An exciton in one subband of a thick well

The attraction v is the mean of 1/√(r² + z²) over a Gaussian separation z with standard deviation w = 1. In excitonic units the relative motion in the continuum plane has H = −½∇² + V, with V = −v. Enclose E, the lowest level with angular momentum m = 3.

Bounds are rounded outwards (lower ones down, upper ones up), and coefficients so as to lower each tangent and raise the parabola. Gaps and percentages come from the printed numbers.

On radial functions, with measure r dr, H = −½(d²/dr² + (1/r)d/dr) + 4.5/r² + V. Near 0, v ≈ 0.7979 ln(2.119/r), and far out v ≈ 1/r − 0.5/r³. Since V ≥ −1/r, the Coulomb level with no nodes, n = 7/2, gives E ≥ −1²/(2·3.5²) = −2/49. V is convex in 1/r, so it lies above its tangent at r = 12, −0.00057 − 0.9899/r. Hence E ≥ −0.00057 − 0.9899²/(2·3.5²) ≥ −0.04057. V is concave in r², so it lies below the parabola −0.0934 + 0.0001214r² that touches at r = 16. Its frequency is ω = √0.0002428, so E ≤ −0.0934 + 4ω ≤ −0.031.

The positive function ψ = r³ (r + 2.4)^(0.0336) exp(−0.284r) has
  Hψ/ψ = V − 0.040328 + 0.945/r + 0.0585424/(r + 2.4) + 0.01623552/(r + 2.4)².
Interval arithmetic shows that this exceeds −0.0407 everywhere, so by Barta's theorem E does too.
Some values, each from the unrounded v:
r | r·v | V | tangent | parabola | Hψ/ψ
0.4 | 0.554 | −1.39 | −2.48 | −0.0934 | 0.960
1 | 0.790 | −0.790 | −0.990 | −0.0933 | 0.134
4 | 0.972 | −0.243 | −0.248 | −0.0915 | −0.0376
7 | 0.990 | −0.141 | −0.142 | −0.0875 | −0.0404
10 | 0.995 | −0.0995 | −0.0996 | −0.0813 | −0.0405
20 | 0.999 | −0.0499 | −0.0501 | −0.0448 | −0.0404
40 | 1.00 | −0.0250 | −0.0253 | 0.101 | −0.0403
70 | 1.00 | −0.0143 | −0.0147 | 0.501 | −0.0403

Temple's E ≥ ⟨H⟩ − variance/(ρ − ⟨H⟩) needs a floor ρ under all but one level of m = 3. The tangent at r = 20, with n = 9/2, gives −0.00013 − 0.9963²/(2·4.5²) ≥ −0.02464. That is used as ρ. The trial φ = r³ (1 + 0.35r)exp(−0.35r) has Hφ = r³ (0.49 − 0.0214375r)exp(−0.35r) + Vφ, so ⟨H⟩ ≈ 0.040833 − 0.081089 = −0.040256, the first term being kinetic, with variance 1.25e-5. Subtracting 1.25e-5/0.0156 gives E ≥ −0.04106.

Lehmann's and Ritz's bounds from r³ (1 + αr)exp(−αr), with a geometric sequence of α chosen afresh in each row. The moments (uncertified) are Ritz's, and the variance is that of the mixture with the highest Temple bound. Gaps are relative to the binding at the best upper bound.
functions | first α | ratio | ⟨r⟩ | ⟨v⟩ | variance | lower | upper | gap/binding | seconds, given the α
1 | 0.35 | – | 13.8 | 0.0811 | 1.3e-5 | −0.04106 | −0.04025 | 0.020 | 0.005
2 | 0.33 | 2 | 14.2 | 0.0799 | 9.6e-7 | −0.040448 | −0.040391 | 0.0014 | 0.007
3 | 0.33 | 1.5 | 14.0 | 0.0805 | 3.3e-7 | −0.040411 | −0.040393 | 4.5e-4 | 0.008
5 | 0.3 | 1.3 | 14.2 | 0.0800 | 4.1e-8 | −0.0404051 | −0.0404040 | 2.7e-5 | 0.01
8 | 0.3 | 1.3 | 14.2 | 0.0800 | 2.0e-9 | −0.040404113 | −0.040404098 | 3.7e-7 | 0.01

So −0.040404113 ≤ E ≤ −0.040404098. Half of the variance comes from r < 4.5 with one function, and from r < 27 with 8. Relative to the binding energy, the earlier lower bounds fall short of the best upper one by 1.0% (Coulomb), 0.41% (tangent) and 0.73% (Barta).

Varying w:
w | tangent | parabola | lower | upper
0.35 | −0.0408 | −0.0312 | −0.040763 | −0.040762
0.7 | −0.04069 | −0.0311 | −0.040608 | −0.040607
1 | −0.04057 | −0.031 | −0.040405 | −0.040404
1.4 | −0.04033 | −0.0309 | −0.040053 | −0.040052
2.8 | −0.03907 | −0.0302 | −0.038404 | −0.038403